Branching on symmetry in a 2-RDM bound: 5 electrons in 4 orbitals of the radical [NH]COCl

The radical CH₃ClNO (SMILES [NH]COCl). Bond lengths in Å: N–H5 1.01. We keep 5 electrons in 4 atom-centred combinations of ROHF/cc-pVDZ orbitals of the doublet, and freeze the other 36. They are 1 = sp(N→H5), 2 = s(H5), 3 = sp(N), 4 = p(N).

H = Σ h_pq E_pq + ½ Σ (pq|rs)(E_pq E_rs − δ_qr E_ps), where E_pq = a_p†a_q + b_p†b_q, and a and b annihilate up and down electrons. Our bounds are for this finite model, defined by these rounded integrals, with h_pq = h_qp, (pq|rs) = (qp|rs) = (rs|pq) and all others zero. All energies are in millihartree.
h11 = −3139, h22 = −2056, h33 = −2888, h44 = −2668, h12 = −426, h13 = −194, h23 = −105
(11|11) = 941, (11|22) = 530, (11|33) = 638, (11|44) = 671, (22|22) = 782, (22|33) = 367, (22|44) = 396, (33|33) = 746, (33|44) = 595, (44|44) = 640
(12|12) = 19, (13|13) = 55, (14|14) = 67, (23|23) = 12, (24|24) = 7, (34|34) = 70
(11|12) = 5, (11|13) = 51, (11|23) = 1, (22|12) = 36, (22|13) = 29, (22|23) = −43, (33|12) = −23, (33|13) = 17, (33|23) = 32, (44|12) = −9, (44|13) = 21, (44|23) = 14
(12|13) = 5, (12|23) = −6, (13|23) = −8, (14|24) = 5, (14|34) = 35, (24|34) = 6

We want a narrow window on the energy E of the lowest doublet. Does symmetry help more than further positivity conditions? The variational 2-RDM (two-electron reduced density matrix) lower bound, or bootstrap, is a semidefinite program. Its unknowns are the one- and two-body moments (expectation values), and it minimizes ⟨H⟩ under conditions that the true state meets. The moments that it finds, the minimizer, need not be those of any state. They can be taken real, and averaged over spin rotations and the changes of orbitals' signs that leave H unchanged. For an open shell, averaging over rotations makes the program smaller but the bound weaker. We start with the sum rules ⟨N⟩ = 5, ⟨E_pq N⟩ = 5⟨E_pq⟩ and ⟨S²⟩ = ¾, and with ⟨O†O⟩ ≥ 0 for every O that removes two electrons (the P condition), adds two (Q) or moves one (G). Our plan from the start is to branch on a symmetry. In the first step we compare that with some cheap conditions, and then we set a target for the gap. At each later step we try further conditions, going on to larger ones, up to a limit, if none gains much. We shortlist them by their results, and from that list keep the cheapest that meets the target, or else the cheapest that gains at least nine tenths as much as the best.

For orbital 1, say, α1 = a1†a1, β1 = b1†b1, α1′ = 1 − α1, n1 = E11, m1 = 2 − n1, q1 = n1 − 1, S1 is its spin, and z1 and s1 project on zero and single occupation. A configuration lists the number of electrons in each orbital. The upper bound comes from a trial state, here the lowest doublet eigenvector, at −9047.712. Its main configurations, with their weights rounded down, are 1121 55.7%, 2021 33.3%, 0221 10.7%, 1211 0.09%, 2201 0.03%, 2111 0.03%. Numbers are computed in floating point unless they are called proved. Proved bounds are rounded outwards. Unproved energies and gains can be off by 1 in their last digit, as we round them so that they add up. Working uses the printed numbers, an expectation value given without working uses the unrounded moments, and a 0 may be a small number rounded.

Step 1. P, Q and G give −9048.830, which leaves a gap of 1.118. We show a few of the moments, rounded, in units of 10⁻⁴. We mostly pick ones that differ a lot from the trial state's, or that a test below depends on.
moment | meaning | trial state | minimizer
q4 | excess electrons in p(N) | 0 | 26
s4 | p(N) singly occupied | 10000 | 9974
S1·S2 | spin correlation of sp(N→H5) and s(H5) | −4164 | −4181
S1·S4 | spin correlation of sp(N→H5) and p(N) | 255 | 358
S2·S4 | spin correlation of s(H5) and p(N) | −277 | −358
E13 | an electron from sp(N) to sp(N→H5) | −176 | −175
E13² | a pair from sp(N) to sp(N→H5) | −127 | −206
Against the trial state, the minimizer changes the terms of H that move no electrons by −0.54. Among the others, it saves most on moving a pair from sp(N) to sp(N→H5) (−0.44), then an electron from sp(N) to sp(N→H5) (−0.31), then two electrons from sp(N) to sp(N→H5) and s(H5) (−0.20).

To find the numbered tests, we scan thousands of simple inequalities at the minimizer, and pick a few that it breaks, favouring short ones with a large estimated gain.

Erdahl's T2 condition is ⟨O†O + OO†⟩ ≥ 0 for any sum O of products of a creator followed by two annihilators. The three-body terms cancel.
(1) This tests the spins and occupations of sp(N→H5), s(H5) and p(N) with the T2 operators u = a4†a1a2 and v = b4†b1a2, writing (u,v) for ⟨u†v + vu†⟩.
(u,u) = ⟨α1α2α4′ + α1′α2′α4⟩ = ⟨¼ + ¼ q1q2 − ¼ q1q4 − ¼ q2q4 + ⅓ S1·S2 − ⅓ S1·S4 − ⅓ S2·S4⟩ = 2500 + ¼(−4396) − ¼(−1) − ¼(0) + ⅓(−4181) − ⅓(358) − ⅓(−358) ≈ 7.6
(v,v) = ⟨β1α2β4′ + β1′α2′β4⟩ = ⟨¼ + ¼ q1q2 − ¼ q1q4 − ¼ q2q4 − ⅓ S1·S2 − ⅓ S1·S4 + ⅓ S2·S4⟩ = 2500 + ¼(−4396) − ¼(−1) − ¼(0) − ⅓(−4181) − ⅓(358) + ⅓(−358) ≈ 2556
(u,v) = ⟨a1†b4†b1a4⟩ = ⟨−⅔ S1·S4⟩ = −⅔(358) ≈ −239
For O = 13u + v, (O,O) = 169(7.6) + 2556 + 26(−239) ≈ −2374, which is impossible. The trial state gives 1247.

T1 is like T2, but for products of three annihilators. Braces limit O to some orbitals. Three sets in braces give the orbitals for each of O's three factors. Doublet or quartet limits O to that spin.
A condition's cost is its number of Lagrange multipliers: one for an equation or inequality, and r(r + 1)/2 for each spin block with r rows, which makes 424 for P, Q and G. Its least eigenvalue is that of its matrix at the current minimizer, in the moments' units, with a row for each distinct product of operators. Its gain is the rise in the bound when we add it and solve again.
To search for good orbitals for a type of condition, we estimate the gains of many choices, solve with up to three of the most promising, and list the best. Other candidates may just take the orbitals of a numbered test. In all we solve with 6 conditions, and list 4.
condition | cost | least eigenvalue | gain
quartet T1 on {1,2,3} | 1 | −0.91 | 0.011
(1) with any coefficients | 3 | −14 | 0.205
T2 on {4}†{1}{2} | 4 | −23 | 0.270
T1 on {1,2}{1,2}{2,4} | 22 | −30 | 0.349

Now consider symmetry. Every term of H changes the number of electrons in {4} by an even amount, so an eigenstate can be taken to have a definite parity there, which is that of the number of singly occupied orbitals.
{4} is odd in the trial state, which requires −1 + s4 = 0. The minimizer has ⟨−1 + s4⟩ = −10000 + 9974 = −26, which shows that it mixes in the other parity.

We can ask that a few orbitals have a positive reduced density matrix, with only the electron numbers and spins that the other orbitals can complete. Its higher moments are new unknowns, shared with any other condition on those orbitals.
We can add the density matrix of such a set with both parities, or branch: solve once with only its even states and once with only its odd ones, and take the lower of the two bounds.
orbitals | both parities | even | odd | gain
{4} | −9048.830 | −8918.038 | −9048.386 | 0.444
As planned, we branch on {4}, which gains more than the best of the conditions above, though we put a low cap on their cost. Adding all of T1 instead would gain 0.949 at a cost of 220. The even branch is already above the trial state, so only the odd one needs more work, and its gap is 0.674. We set a target of 0.07. From now on, a density matrix keeps only the states that can occur in that branch.

Step 2.
moment | meaning | trial state | minimizer
S1·S2 | spin correlation of sp(N→H5) and s(H5) | −4164 | −4183
S1·S4 | spin correlation of sp(N→H5) and p(N) | 255 | 343
S2·S4 | spin correlation of s(H5) and p(N) | −277 | −343
E13 | an electron from sp(N) to sp(N→H5) | −176 | −185
E13² | a pair from sp(N) to sp(N→H5) | −127 | −129

The negative eigenvalues of the whole T1 matrix, over spin orbitals, add up to −66 in those units, with most weight on products of the orbitals 124 (95%), 224 (2%), 114 (2%) and 134 (1%). Those of T2 add up to −424, led by 1†14 (15%), 4†12 (15%), 2†24 (14%) and 1†12 (10%).

(2) This tests the amplitude for moving an electron from sp(N) to sp(N→H5) with the T1 operators u = a1a2b4, v = a1b2a4 and w = a2a3b4.
(u,u) = ⟨α1α2β4 + α1′α2′β4′⟩ = ⟨¼ + ¼ q1q2 + ¼ q1q4 + ¼ q2q4 + ⅓ S1·S2 − ⅓ S1·S4 − ⅓ S2·S4⟩ = 5
(v,v) = ⟨α1β2α4 + α1′β2′α4′⟩ = ⟨¼ + ¼ q1q2 + ¼ q1q4 + ¼ q2q4 − ⅓ S1·S2 + ⅓ S1·S4 − ⅓ S2·S4⟩ = 3023
(w,w) = ⟨α2α3β4 + α2′α3′β4′⟩ = ⟨¼ + ¼ q2 + ¼ q4 − ¼ q2m3 + ¼ q2q4 − ¼ m3q4 + ⅓ S2·S3 − ⅓ S2·S4 − ⅓ S3·S4⟩ = 2051
(u,v) = ⟨−a2†b4†b2a4⟩ = ⟨⅔ S2·S4⟩ = −229
(u,w) = ⟨a1†a3 − a1†a3α2 − a1†a3β4⟩ = ⟨−⅙ E13q2 − ⅓ E13q4 + ⅙ E23E12 − ⅙ E43E14⟩ = 76
(v,w) = 0
For O = 19u + v − w, (O,O) = 361(5) + 3023 + 2051 + 38(−229) − 38(76) − 2(0) = −4711, which is impossible. The trial state gives 2015.

A density matrix has a row for each allowed state. Higher moments are chosen to make the least eigenvalue as large as possible, even where kept conditions share them.
We solve with 11 conditions, and list 7.
condition | cost | least eigenvalue | gain
T2 on {4}†{1}{2} | 4 | −23 | 0.328
(2) with any coefficients | 6 | −15 | 0.380
quartet T1 | 10 | 0 | 0.000
density matrix of {1,2} | 11 | 0 | 0.000
T1 on {2}{4}{1,3} | 13 | −30 | 0.488
quartet T2 on {2,4}†{1,4}{2,4} | 21 | −9.6 | 0.266
T1 on {1,2}{1,2}{2,4} | 22 | −27 | 0.354
We keep T1 on {2}{4}{1,3}, and the gap falls to 0.186.

Step 3. The unit is now 10⁻⁵.
moment | meaning | trial state | minimizer
z3 | sp(N) empty | 37 | 48
S1·S4 | spin correlation of sp(N→H5) and p(N) | 2549 | 2625
S3·S4 | spin correlation of sp(N) and p(N) | 13 | 40
E13² | a pair from sp(N) to sp(N→H5) | −1270 | −1428
E41E24 | electrons from sp(N→H5) to p(N) and from p(N) to s(H5) | −46556 | −46961

The negative eigenvalues of T1 add up to −512, led by 124 (56%), 224 (20%), 114 (20%) and 234 (2%). Those of T2 add up to −1941, led by 1†14 (19%), 2†24 (18%), 4†12 (15%) and 2†14 (15%).

(3) This tests the amplitude for moving a pair from sp(N→H5) to s(H5) with the T1 operators u = a1a2b4, v = a1b1a4, w = a2b2a4 and x = b1a2a4.
(u,u) = ⟨α1α2β4 + α1′α2′β4′⟩ = ⟨¼ + ¼ q1q2 + ¼ q1q4 + ¼ q2q4 + ⅓ S1·S2 − ⅓ S1·S4 − ⅓ S2·S4⟩ = 163
(v,v) = ⟨α1β1α4 + α1′β1′α4′⟩ = ⟨½ − ½ s1 + ½ q1q4⟩ = 22074
(w,w) = ⟨α2β2α4 + α2′β2′α4′⟩ = ⟨½ − ½ s2 + ½ q2q4⟩ = 22105
(x,x) = ⟨β1α2α4 + β1′α2′α4′⟩ = ⟨¼ + ¼ q1q2 + ¼ q1q4 + ¼ q2q4 − ⅓ S1·S2 − ⅓ S1·S4 + ⅓ S2·S4⟩ = 26079
(u,v) = ⟨−a2†b4†b1a4⟩ = ⟨−⅙ E21 − ⅙ E21q4 − ⅓ E41E24⟩ = −260
(u,w) = ⟨a4†b2†b4a1⟩ = ⟨⅙ E21 + ⅙ E21q4 + ⅓ E41E24⟩ = 260
(u,x) = ⟨−a1†b4†b1a4⟩ = ⟨⅔ S1·S4⟩ = 1750
(v,w) = ⟨a2†b2†b1a1⟩ = ⟨½ E21²⟩ = 18939
(v,x) = ⟨a2†a1 − a2†a1β1 − a2†a1α4⟩ = ⟨−⅙ E21 + ½ E21m1 − ⅙ E21q4 + ⅙ E41E24⟩ = −6433
(w,x) = ⟨b2†b1 − b2†b1α2 − b2†b1α4⟩ = ⟨⅙ E21 − ½ E21n2 − ⅓ E21q4 − ⅙ E41E24⟩ = 6422
For O = 9u − 7v + 7w − 4x, (O,O) = 81(163) + 49(22074) + 49(22105) + 16(26079) − 126(−260) + 126(260) − 72(1750) − 98(18939) + 56(−6433) − 56(6422) = −41144, which is impossible. The trial state gives 6130.

(4) The spin of p(N) can couple to sp(N) only while that holds one electron, and S3·S4 is −¾ in a singlet and ¼ in a triplet. So S3·S4 ≤ ¼ s3.
⟨¼ s3 − S3·S4⟩ = ¼(136) − 40 = −6, which is impossible. The trial state gives 19.3.

We solve with 18 conditions, and list 10.
condition | cost | least eigenvalue | gain
quartet T2 on {1,2} | 3 | 94 | 0.000
(2) with any coefficients | 6 | 23 | 0.000
(3) with any coefficients | 10 | −210 | 0.019
T1 on {4}{1,2}{1,2} | 11 | −224 | 0.019
density matrix of {1,2} | 11 | 0 | 0.000
(4) for every choice of orbitals | 12 | – | 0.001
density matrix of {1,2,4} | 17 | −79 | 0.127
quartet T2 on {1,2}†{1,4}{2,4} | 21 | −157 | 0.029
T1 on {1,2,4} | 37 | −224 | 0.019
T2 on {1,2}†{4}{1,2} | 46 | −304 | 0.029
The last addition has cut the gain of (2) with any coefficients from 0.380 to 0.000. We keep the density matrix of {1,2,4}, and the gap falls to 0.059.

T2′ extends T2 by letting each of its two squares add its own single annihilators, on any of the same orbitals, to O.
That meets the target. Without branching, the same additions and the density matrix of {4} with both parities would leave 0.263. For comparison, the odd branch would leave 0.121 with all of T1 at a cost of 220, or 0.000 with all of T2′ at a cost of 2928.

For the member of the multiplet with Sz = S, which S₊ annihilates, instead of the average over rotations, P, Q and G alone would cost 1156 and leave an energy gap of 0.000.

For the conditions that we kept, the Lagrange multipliers write H as a constant plus terms with nonnegative expectation values (a sum-of-squares certificate, too long to print). Rounding them and the trial state, checking in exact arithmetic and rounding the result outwards proves that the even branch is at least −8918.038, and that −9047.771 ≤ E ≤ −9047.711.
Evaluating the certificate in the trial state shows where the remaining gap is, rounded so as to add up: 0.013 in Q, 0.030 in G, 0.008 in T1 on {2}{4}{1,3} and 0.008 in the density matrix of {1,2,4}. The other conditions have under 0.001 each.